Extended Bose–Hubbard model on the two-sublattice bcc lattice at filling 1

Each site of the infinite two-sublattice bcc lattice (A sites at the corners of cubes and B sites at their centres) holds any number of bosons, n = b†b. An A site (1/2 of all) has 8 neighbours, and a B site has 8 neighbours.
H = −Σ_⟨ij⟩ K_ij + 2 Σ_⟨ij⟩ n_i n_j + Σ u_i, with K_ij = b_i†b_j + h.c. and u = 20n(n − 1), to which B sites add 8n.
Bound e, the lowest energy per site at mean density ⟨n⟩ = 1.

Bounds and percentage ranges are rounded outwards (lower ends down, upper ends up). Gaps and other percentages come from the printed numbers.

Anderson's bound writes H as a sum of overlapping cluster Hamiltonians h, each at least its lowest level. A chemical potential handles the density: replacing u by v = u − 21n shifts e by −21. Each h conserves N = Σ n, so small N can be diagonalized (levels at or near the minimum are rounded down, to certified floors). For the tail of large N, h is bounded by a sum of one-site floors, since ±K_ij ≤ n_i + n_j, and n_i n_j ≥ 0.
A bond, from A to B, has h = −K₁₂ + 2n₁n₂ + (1/8)v₁ + (1/8)v₂. On |0, 2⟩, |1, 1⟩, |2, 0⟩ it is [7/4, −√2, 0; −√2, −9/4, −√2; 0, −√2, −1/4]. For N = 0…3 the lowest levels are 0, −3.243, −3.3014, 0.18. For whole n the floor is 2.5n² − 6.125n ≥ 3n − 8.25 on A and 2.5n² − 5.125n ≥ 3n − 6.25 on B, so h ≥ 3N − 14.5, which is at least −2.5 from N = 4 on. So e ≥ 21 + 4 × (−3.3014) ≥ 7.794.

For the star of bonds around an A site, let h be 0.67u − 22.7n at the centre, plus the mean of 0.39u − 16.2n − 4.24K + 9.6n n_centre over its 8 neighbours. For N = 0…12 the lowest levels are 0, −22.806, −24.157, −25.063, −25.753, −26.293, −26.712, −27.016, −27.194, −27.2032, −26.548, −25.618, −24.494, and none is below −23.213 from there to N = 27. For whole n the floor is 13.4n² − 40.34n ≥ 4n − 35.08 on the centre and 0.975n² − 3.14n ≥ 4n − 12.96 on each of 8 tips, so h ≥ 4N − 138.76, which is at least −26.76 from N = 28 on.
For the star of bonds around a B site, let h be 0.61u − 19.9n at the centre, plus the mean of 0.33u − 13.4n − 3.76K + 6.4n n_centre over its 8 neighbours. For N = 0…12 the lowest levels are 0, −15.151, −16.486, −17.699, −18.811, −19.832, −20.765, −21.603, −22.331, −22.9014, −22.872, −22.637, −22.248, and none is below −21.726 from there to N = 27. For whole n the floor is 12.2n² − 30.98n ≥ 2.8n − 21.58 on the centre and 0.825n² − 2.97n ≥ 2.8n − 9.885 on each of 8 tips, so h ≥ 2.8N − 100.66, which is at least −22.26 from N = 28 on.
The stars add up to H with u replaced by u − 36.1n, so e ≥ 36.1 + 1/2 × (−27.2032) + 1/2 × (−22.9014) ≥ 11.047.

Trial states bound e from above. The best Gutzwiller product of one-site states that was found has probabilities P(0), P(1), … ≈ 0.028, 0.899, 0.072, 0.001, <0.001, … with |⟨b⟩| = 0.53 on A, and 0.081, 0.884, 0.035, <0.001, … with |⟨b⟩| = 0.52 on B. From its unrounded amplitudes, on-site energy 6.011, neighbours' interaction 7.9834 and hopping −2.2098 give e ≤ 11.785. Products of clusters of 2 sites, holding 1/8 of the bonds, give 11.748. Those of 4 sites, holding 1/4 of the bonds, give 11.709.

In the table, a cluster's bonds first have equal weights within a class, each with its share of its ends. Then each u, n, K_ij and n_i n_j gets its own weight. The chemical potential is optimized for every entry. Sectors up to the listed N are certified one by one, on symmetric states, which hold the lowest level by Perron–Frobenius. Gaps from the reweighted bounds to 11.709 are relative to T = 2.23, the size of the hopping energy in the cluster product.
clusters | sites | N ≤ | states in the largest sector | e ≥ (equal) | e ≥ (reweighted) | gap | seconds
bonds | 2 | 24 | 25 | 7.794 | 7.794 | 176% | 0.1
4-rings | 4, 4, 4 | 8 | 55 | 9.757 | 9.757 | 88% | 0.2
stars | 9, 9 | 27 | 8859 | 10.916 | 11.052 | 29% | 14

Once averaged over the lattice's symmetries, a state has the same ⟨n⟩, ⟨u⟩ and ⟨K⟩ throughout each class, and reweighting exploits that. The optimum of the equally weighted stars has these uncertified averages:
part | averages | its best share of the class's u or K
α: 1 A site of degree 8 | ⟨n⟩ = 1.05, ⟨u⟩ = 3.66 | 0.67
β: 8 B sites of degree 1 | ⟨n⟩ = 0.99, ⟨u⟩ = 9.16 | 0.39
8 bonds α–β | ⟨K⟩ = 0.72 | 0.53
γ: 1 B site of degree 8 | ⟨n⟩ = 0.95, ⟨u⟩ = 9.16 | 0.61
δ: 8 A sites of degree 1 | ⟨n⟩ = 1.01, ⟨u⟩ = 1.24 | 0.33
8 bonds γ–δ | ⟨K⟩ = 0.66 | 0.47
After reweighting, ⟨u⟩ = 2.72 on A sites, ⟨u⟩ = 9.30 on B sites and ⟨K⟩ = 0.71 on bonds. Leaving the weights of n, of u or of the bonds unoptimized gives 10.983, 10.970 or 11.047. With all weights free, also making equivalent sites agree on every P(n) up to n = 4 adds nothing visible. Thus 11.052 ≤ e ≤ 11.709, and the Gutzwiller bound is too high by 3.4% to 33% of T.

With the hopping scaled by s, using reweighted 4-rings:
s | e ≥ | Gutzwiller e ≤ | its largest |⟨b⟩|
1/4 | 11.865 | 12.000 | 0
1/2 | 11.452 | 12.000 | 0
3/4 | 10.745 | 12.000 | 0
5/4 | 8.537 | 11.003 | 0.71
3/2 | 7.142 | 9.912 | 0.80
2 | 4.018 | 7.240 | 0.89
As e is concave in s, the true hopping energy at s = 1 is at least (4.018 − 11.709)/1 = −7.691 and at most (11.709 − 11.865)/0.75 = −0.208.